Certified correlations of a spin-(1, ½, 1, 1) Heisenberg strip with four sites, one triangle and two pendant spins per cell

Each cell n ∈ ℤ has spins aₙ, bₙ, cₙ and dₙ of lengths 1, ½, 1 and 1 (ħ = 1), and

H = Σₙ [aₙ·bₙ + bₙ·cₙ + bₙ·dₙ + dₙ·bₙ₊₁ + dₙ·dₙ₊₁].

Bound the mean of O = aₙ·dₙ, averaged over n, in every ground state, and then other correlations.

Bounds, including those on probabilities, are rounded outwards (lower ones down, upper ones up). Widths and probabilities come from the printed bounds.

The spectrum of O runs from −2 to 1. A matrix-product state of bond dimension χ = 48 has energy at most U = −3.0019 per cell. A ground state of H is a trial state for H + tΣₙO, so if that operator's energy is at least L(t), then t⟨O⟩ ≥ L(t) − U.

For t = 1, that operator is the sum of the translates of

K = a₂·b₂ + b₂·c₂ + b₂·d₂ + d₁·b₂ + d₁·d₂ + a₂·d₂.

The lowest sectors of K begin at −4 for total spin ½, −4.5 for 3/2 and −3 for 5/2. So ⟨O⟩ ≥ (−4.5 + 3.0019)/1 ≥ −1.499.

Averaged over translations, any state's density matrix on the consecutive sites a₁, b₁, c₁, d₁, a₂, b₂, c₂, d₂ (written a₁…d₂) has equal marginals on its first and last four spins. Minimizing the energy over all such matrices, at round values of t picked with hindsight from the optimization below, gives:

t | L(t) | ⟨O⟩
−10 | −12.905 | ≤ 0.991
−5 | −7.936 | ≤ 0.987
−2 | −5.009 | ≤ 1.004
0.5 | −3.770 | ≥ −1.537
1 | −4.373 | ≥ −1.372
2 | −5.903 | ≥ −1.451

With t optimized for each side, and shown rounded, the interval closes as follows. Each row rests on separate certificates, which are not printed. At infinite t, H drops out, which leaves a bound on O alone, such as an end of its spectrum. Any |t| of 100 or more is also shown as infinite. Widths are fractions of the operator's spectral range.

best cluster tried of each length, by L(0) | L(0) | best t (lower, upper) | ⟨O⟩ | width | time
d₁…d₂ | −3.50001 | 0.997, −∞ | −1.499 to 1 | 83% | 1 s
c₁…d₂ | −3.50001 | 0.995, −∞ | −1.499 to 1 | 83% | 0.4 s
b₁…d₂ | −3.50001 | 0.948, −15 | −1.458 to 0.999 | 82% | 0.7 s
a₁…d₂ | −3.50001 | 1.011, −4.54 | −1.371 to 0.987 | 79% | 3 s

Without any U, a₁…d₂ allows −2 to 1; with U = −2.12499 (χ = 1), −1.836 to 1; with U = −2.634 (χ = 2), −1.634 to 1; with U = −2.936 (χ = 4), −1.432 to 0.997.

The same method bounds other means. The last two columns, from the density matrix that gives L(0) and from the trial state, are uncertified.

operator | spectral range | proved on a₁…d₂ | width | at L(0) | trial state
aₙ·bₙ | 1.5 | −1 to −0.001 | 67% | −0.750 | −0.729
bₙ·dₙ | 1.5 | −0.771 to 0.486 | 84% | 0.000 | −0.111
dₙ·dₙ₊₁ | 3 | −2 to −1.018 | 33% | −2.000 | −1.321
cₙ·dₙ | 3 | −1.371 to 0.987 | 79% | 0.00002 | 0.147
(cₙ·dₙ)² | 3 | 1 to 2.568 | 52% | 1.333 | 1.250
aₙ·cₙ | 3 | −0.993 to 1 | 66% | 1.000 | 1.000
cₙ·aₙ₊₁ | 3 | −1.878 to 1 | 96% | −0.452 | −0.474
aₙ·dₙ | 3 | −1.371 to 0.987 | 79% | 0.00002 | 0.147
bₙ·aₙ₊₁ | 1.5 | −0.867 to 0.5 | 91% | 0.151 | 0.159

These averages over n have consequences. The spins aₙ and bₙ add up to ½ with mean probability 33.4 to 100.0%. The spins bₙ and dₙ add up to ½ with mean probability 0.9 to 84.8%. The spins dₙ and dₙ₊₁ are entangled for at least some n, as −1.018 < −1, the limit for separable states. The signs of ⟨bₙ·dₙ⟩, ⟨cₙ·dₙ⟩, ⟨aₙ·cₙ⟩, ⟨cₙ·aₙ₊₁⟩, ⟨aₙ·dₙ⟩ and ⟨bₙ·aₙ₊₁⟩ stay open.